Nine neutrons in the 0j15/2 shell with J = 0 and J = 2 pairing: bounds on the ground state

Nine neutrons occupy one j = 15/2 orbit, a finite basis of 16 states. In MeV,
H = −n₀ − n₂,
where n_J counts the pairs of angular momentum J = 0, 2, …, 14. Bound E, the lowest of the 468 levels with any total spin I.

Bounds are rounded outwards (lower ones down, upper ones up), and the certificate's collected terms down. Gaps and percentages come from the printed numbers.

⟨H⟩ depends only on the mean n_J ≥ 0, so minimizing it under any conditions that every state obeys bounds E from below. There are 9·8/2 = 36 pairs, so E ≥ 36·(−1) = −36. That minimum has n₀ = 36.

The square of the rank-k multipole operator (k = 1, …, 15) can't be negative. Recoupled into pairs, it is G_k = 9 + 2 Σ R_k(J) n_J ≥ 0, with R_k(J) = −16{15/2 15/2 J; 15/2 15/2 k} (a 6j symbol). The seven holes form pairs too. In a channel of w = 2J + 1 states, reordering the operators counts h_J = n_J + w(1 − 2·9/16) ≥ 0 of them, so n₀ ≥ 1/8, n₂ ≥ 5/8, n₄ ≥ 9/8, n₆ ≥ 13/8, n₈ ≥ 17/8, n₁₀ ≥ 21/8, n₁₂ ≥ 25/8 and n₁₄ ≥ 29/8. With v particles unpaired (the seniority), the quasi-spin Casimir gives n₀ = (9 − v)(9 − v)/32. The levels divide into 1 with v = 1, 27 with v = 3, 162 with v = 5 and 278 with v = 7, so n₀ ≤ 2.

Of these 24 inequalities the minimum violates 16. Each step imposes the violated one that raises the bound most. Only the closest runners-up are named, and bounds come from the unrounded minima.
1. G₁₅ ≈ 9 − 2 n₀ − 1.3725 n₂ − 0.5635 n₄ − 0.1342 n₆ − 0.0175 n₈ − 0.0011 n₁₀ − 3×10⁻⁵ n₁₂ − 2×10⁻⁷ n₁₄ is −63 there. Imposing G₁₅ ≥ 0 gives E ≥ −6.56, at n₂ ≈ 6.56 and n₁₄ ≈ 29.44. In its place, G₁ (which was −63) would give −17.38, G₃ (which was −63) would give −17.63 and G₅ (which was −63) would give −24.08.
2. Imposing n₄ ≥ 9/8 gives E ≥ −6.10, at n₂ ≈ 6.10, n₄ = 9/8 and n₁₄ ≈ 28.78. In its place, n₆ ≥ 13/8 would give −6.40, n₀ ≥ 1/8 would give −6.50 and n₈ ≥ 17/8 would give −6.54.
3. Imposing n₆ ≥ 13/8 gives E ≥ −5.94, at n₂ ≈ 5.94, n₄ = 9/8, n₆ = 13/8 and n₁₄ ≈ 27.31. In its place, n₀ ≥ 1/8 would give −6.04.
4. Imposing n₀ ≥ 1/8 gives E ≥ −5.88, at n₀ = 1/8, n₂ ≈ 5.75, n₄ = 9/8, n₆ = 13/8 and n₁₄ ≈ 27.37. In its place, n₈ ≥ 17/8 would give −5.91.
5. Imposing n₈ ≥ 17/8 gives E ≥ −5.86, at n₀ = 1/8, n₂ ≈ 5.73, n₄ = 9/8, n₆ = 13/8, n₈ = 17/8 and n₁₄ ≈ 25.27. In its place, G₃ (which was −15) would give −5.87.
6. G₃ = 9 − (881790 n₀ + 642694 n₂ + 194470 n₄ − 236642 n₆ − 400722 n₈ − 164970 n₁₀ + 294294 n₁₂ + 248430 n₁₄)/440895 is −11.5 there. Imposing G₃ ≥ 0 gives E ≥ −5.85, at n₀ = 1/8, n₂ ≈ 5.72, n₄ = 9/8, n₆ = 13/8, n₈ = 17/8, n₁₀ ≈ 12.29 and n₁₄ ≈ 12.99. In its place, n₁₀ ≥ 21/8 would give −5.86.
7. G₁₂ = 9 + (1114350 n₀ − 476330 n₂ + 180550 n₄ + 144670 n₆ − 414330 n₈ − 174930 n₁₀ − 17058 n₁₂ − 330 n₁₄)/557175 is −0.30 there. Imposing G₁₂ ≥ 0 gives E ≥ −5.81, at n₀ = 1/8, n₂ ≈ 5.68, n₄ = 9/8, n₆ ≈ 2.03, n₈ = 17/8, n₁₀ ≈ 11.78 and n₁₄ ≈ 13.14. In its place, G₁₀ (which was −3.4) would give −5.82.
8. G₁₀ = 9 + (1560090 n₀ − 747270 n₂ + 527850 n₄ − 449190 n₆ + 474810 n₈ − 515014 n₁₀ − 244902 n₁₂ − 12054 n₁₄)/780045 is −3.3 there. Imposing G₁₀ ≥ 0 gives E ≥ −5.73, at n₀ ≈ 0.340, n₂ ≈ 5.39, n₄ = 9/8, n₆ = 13/8, n₈ ≈ 3.77, n₁₀ ≈ 9.73 and n₁₄ ≈ 14.03. In its place, G₅ (which was −11) would give −5.76.
9. G₅ = 9 − (25194 n₀ + 9386 n₂ − 8758 n₄ − 7462 n₆ + 6738 n₈ + 4914 n₁₀ − 9438 n₁₂ + 11154 n₁₄)/12597 is −12.2 there. Imposing G₅ ≥ 0 gives E ≥ −5.62, at n₀ = 1/8, n₂ ≈ 5.491, n₄ = 9/8, n₆ ≈ 3.588, n₈ ≈ 5.225, n₁₀ ≈ 5.619, n₁₂ ≈ 6.454 and n₁₄ ≈ 8.374. In its place, n₁₂ ≥ 25/8 would give −5.68.
10. G₁ = 9 − (510 n₀ + 486 n₂ + 430 n₄ + 342 n₆ + 222 n₈ + 70 n₁₀ − 114 n₁₂ − 330 n₁₄)/255 is −0.793 there. Imposing G₁ ≥ 0 gives E ≥ −5.46, at n₀ = 1/8, n₂ ≈ 5.33, n₄ = 9/8, n₆ ≈ 3.28, n₈ ≈ 5.15, n₁₀ ≈ 5.97, n₁₂ ≈ 6.66 and n₁₄ ≈ 8.37.
Now all 24 hold, and G₁₅, n₆ ≥ 13/8 and n₈ ≥ 17/8 are no longer tight. For a certificate, subtract the conditions with rounded multipliers, collect terms, and give all 36 pairs the lowest coefficient:
H ≥ H − 0.3483 h₄ − 0.1151 h₀ − 0.3109 G₃ − 0.0753 G₁₂ − 0.007595 G₁₀ − 0.1309 G₅ − 0.209 G₁
≥ −6.1971 + 0.0207 n₀ + 0.0207 n₂ + 0.0207 n₄ + 0.0207 n₆ + 0.0207 n₈ + 0.0207 n₁₀ + 0.0207 n₁₂ + 0.0207 n₁₄
≥ −6.1971 + 36·0.0207 ≥ −5.46.
Leaving out one group at a time, the linear program falls to −17.00 without the odd-rank G_k, to −5.86 without the hole pairs and to −5.58 without the even-rank G_k, and can spare seniority.

Trial states in this sector bound E from above. The one of seniority 1, with n_J ≈ 2.00, 1.43, 2.57, 3.71, 4.86, 6.00, 7.14, 8.29, gives E ≤ −3.42. The best vector in 468 determinants (30 ms), with n_J ≈ 0.49, 3.42, 2.36, 4.03, 4.87, 5.35, 6.96, 8.52, gives E ≤ −3.91. The best vector's excess of 1.55 MeV over −5.46 comes from the certificate's terms (multiplier times value in the unrounded state), led by 0.3483·1.23 for h₄ (28%), 0.3109·1.13 for G₃ (23%), 0.1309·2.47 for G₅ (21%), 0.0753·3.35 for G₁₂ (16%) and 0.209·0.561 for G₁ (8%).

For O of the form a†a†a† (T1) or a†a†a (T2), the three-body terms of O†O + OO† ≥ 0 cancel, which leaves 40 matrix conditions on the n_J, of size ≤ 8. Step 10 violates 22, above all T2 at rank 9/2. That one implies −49 n₀ − 81 n₂ + 121 n₄ + 89 n₆ − 41 n₈ − 16 n₁₀ + 62 n₁₂ − 47 n₁₄ ≥ 0, where step 10 has −297, and this cut alone gives −5.00. With all 40, a minimum (uncertified) has n_J ≈ 1.73, 2.60, 1.50, 2.73, 5.00, 7.50, 8.63, 6.30.
conditions | E ≥ | gap | time
sum rules | −36.00 | 1521% | <1 ms
linear program | −5.46 | 73% | 3 ms
+ T1 | −5.25 | 64% | 30 ms
+ T2 | −4.33 | 20% | 90 ms
Gaps to the upper bound are shares of the 2.11 MeV of binding below −1.80, the mean energy of all states. So −4.33 ≤ E ≤ −3.91 MeV, with the lower bound from the T2 row, whose own certificate isn't printed.

Adding ⟨H⟩ ≤ −3.91 and extremizing each n_J encloses its mean in the true lowest state.
J | linear program | + T1, T2
0 | 0.12 to 2.00 | 0.12 to 2.00
2 | 1.91 to 5.33 | 1.91 to 4.04
4 | 1.12 to 4.96 | 1.24 to 3.12
6 | 1.62 to 8.62 | 2.04 to 5.72
8 | 2.12 to 10.21 | 3.54 to 6.79
10 | 2.62 to 12.84 | 3.81 to 9.52
12 | 3.12 to 13.57 | 5.52 to 10.02
14 | 3.62 to 12.34 | 5.37 to 9.82
An average state has n₂ = 1.5, so the lowest one has at least 1.2 times as many J = 2 pairs.